The ground-state spin of Ni₁₅ as a triangle between two hexagons

All 15 sites are Ni²⁺ (s = 1). H = Σ J Sᵢ·Sⱼ over 24 bonds (model values, cm⁻¹):
J = 20 on 1–2, 1–3, 1–5, 3–4, 3–5, 5–6, 7–8, 7–9, 7–11, 9–10, 9–11, 11–12
J = 12 on 1–6, 2–3, 4–5, 7–12, 8–9, 10–11
J = −4 on 2–13, 4–14, 6–15, 8–13, 10–14, 12–15
Without diagonalizing, which total spin from 0 to 15 has the least energy E(S)? M is the total Sᶻ.

Bounds are rounded outwards (lower ones down, upper ones up). Differences and the percentage come from the printed bounds.

Lieb–Mattis fails on the loop 1–2–3–1, with its 3 antiferromagnetic bonds. A best collinear state turns 2, 3, 5, 8, 9, 11, 13 down and frustrates 1–6, 2–3, 3–5, 7–12, 8–9, 9–11, for an energy −336 + 2×88 = −160 and |M| = 1.

S(A) sums the spins on the sites A, and a ⊗ b → c gives the sizes of two spins and of their sum. In a coupled state Sᵢ acts as gᵢS(A) (projection theorem), with g = 1 at first. Joining A to B adds the energy K times the product S(A)·S(B), where K = Σ J gᵢgⱼ over the bonds between them:
  Align S(2,5) to 2: g = 1/2.
  Align S(6,15) to 2: g = 1/2, inner bonds −4×1 = −4.
  S₁ with S(2,5), 1 ⊗ 2 → 1: product (2 − 2 − 6)/2 = −3, K = 2×20×(1/2) = 20, energy −60; g scales by (2 − 3)/2 = −1/2 and 3/2.
  S₉ with S₁₀, 1 ⊗ 1 → 0: product (0 − 2 − 2)/2 = −2, K = 20, energy −40.
  S₇ with S₈, 1 ⊗ 1 → 0: product (0 − 2 − 2)/2 = −2, K = 20, energy −40.
  S(1,2,5) with S₁₃, 1 ⊗ 1 → 2: product (6 − 2 − 2)/2 = 1, K = −4×(3/4) = −3, energy −3; g scales by 1/2 and 1/2.
  S(1,2,5,13) with S(6,15), 2 ⊗ 2 → 0: product (0 − 6 − 6)/2 = −6, K = 12×(−1/4)×(1/2) + 20×(3/8)×(1/2) = 2.25, energy −13.5.
  S₃ with S₄, 1 ⊗ 1 → 0: product (0 − 2 − 2)/2 = −2, K = 20, energy −40.
  S₁₁ with S₁₂, 1 ⊗ 1 → 0: product (0 − 2 − 2)/2 = −2, K = 20, energy −40.
So min E ≤ −4 − 60 − 4×40 − 3 − 13.5 = −240.5, with S = 1 carried by S₁₄. A matrix-product state certifies E(0) ≤ −271.31. Any sector with a lower bound above that is out.

Split H − 32M into solvable pieces, whose minima add up to a lower bound. M′ is a piece's own M:
  8 S₁·S₂ − 8M′ is least at 1 ⊗ 1 → 0: 8×(−2) − 8×0 = −16; likewise S₃·S₄, S₅·S₆, S₇·S₈, S₉·S₁₀ and S₁₁·S₁₂
  −4 S₂·S₁₃ is least at 1 ⊗ 1 → 2: 4×(−1) = −4; likewise S₄·S₁₄, S₆·S₁₅, S₈·S₁₃, S₁₀·S₁₄ and S₁₂·S₁₅
  6 S(1,2,3)² − 12M′ is least at spin 0: 6×0 − 12×0 = 0; likewise S(1,5,6)², S(3,4,5)², S(7,8,9)², S(7,11,12)² and S(9,10,11)²
  4 S(1,3,5)² is least at spin 0: 4×0 = 0; likewise S(7,9,11)²
Bonds in several pieces get their full J: 12 + 8 = 20 on 1–2, 1–3 (and bonds equivalent by symmetry). The pieces' fields total 2×12 + 8 = 32 on 1, 3, 5, 7, 9, 11; 12 + 8 = 20 on 2, 4, 6, 8, 10, 12; 0 on 13, 14, 15. The field missing on single spins costs at most 6×12×1 + 3×32×1 = 168. Subtract the squares' s(s+1) terms, 264. The sum is −6×16 − 6×4 − 168 − 264 = −552, so at M = S, E(S) ≥ −552 + 32S. That reaches −271.31 at S ≈ 8.77, and excludes S ≥ 9.

A moment bound minimizes ⟨H⟩ requiring only ⟨O†O⟩ ≥ 0 for spin polynomials O of a given degree (at degree 3, scalars and vectors on connected sites), and that S² acts as S(S+1) in the moments used. Optimality adds two facts about a sector's lowest state: ⟨[H, Sᵢ·Sⱼ×Sₖ]⟩ = 0, and ⟨[O, [H, O]]⟩ ≥ 0 for O = Σ c Sᵢ·Sⱼ. Certified bounds on E(S) (costs are for S = 0), with a dash where one wasn't run:
S | multiplets | degree 1 (19 moments, <0.1 s) ≥ | degree 2 (962, 5 s) ≥ | + optimality (962, 6 s) ≥ | + degree 3 (3183, 35 s) ≥ | trial ≤
0 | 83,097 | −377.23 | −278.12 | −277.03 | −273.03 | −271.31
1 | 227,475 | −376.76 | −278.32 | −277.23 | −272.99 | −270.77
2 | 315,420 | −375.77 | −278.41 | −277.21 | −272.68 | −269.93
3 | 334,425 | −374.19 | −278.21 | −276.86 | −271.91 | −268.71
4 | 295,659 | −371.86 | −277.30 | −275.74 | −270.09 | –
5 | 224,796 | −368.52 | −273.57 | −271.92 | −265.40 | –
6 | 148,785 | −363.74 | −263.41 | – | – | –
7 | 85,995 | −356.70 | −244.67 | – | – | –
8 | 43,290 | −345.95 | −216.24 | – | – | –
The spins not listed are already excluded.

Degree 1 removes none; degree 2 removes S = 6, 7 and 8; optimality removes none; degree 3 removes S = 4 and 5. E(0) is enclosed to 1.72 cm⁻¹ (0.63% of 271.31). The bounds don't decide among S = 0 to 3. The trial energy for S = 1 is 0.54 cm⁻¹ above that for 0, and E(1) is enclosed to 2.22.

Uncertified, symmetrized ⟨Sᵢ·Sⱼ⟩ at S = 0 in the last relaxation (trial state in brackets), for one bond of each symmetry class: −1.56 (−1.57) on 1–2, −0.60 (−0.61) on 1–3, 0.06 (0.08) on 1–6, 0.71 (0.68) on 2–13.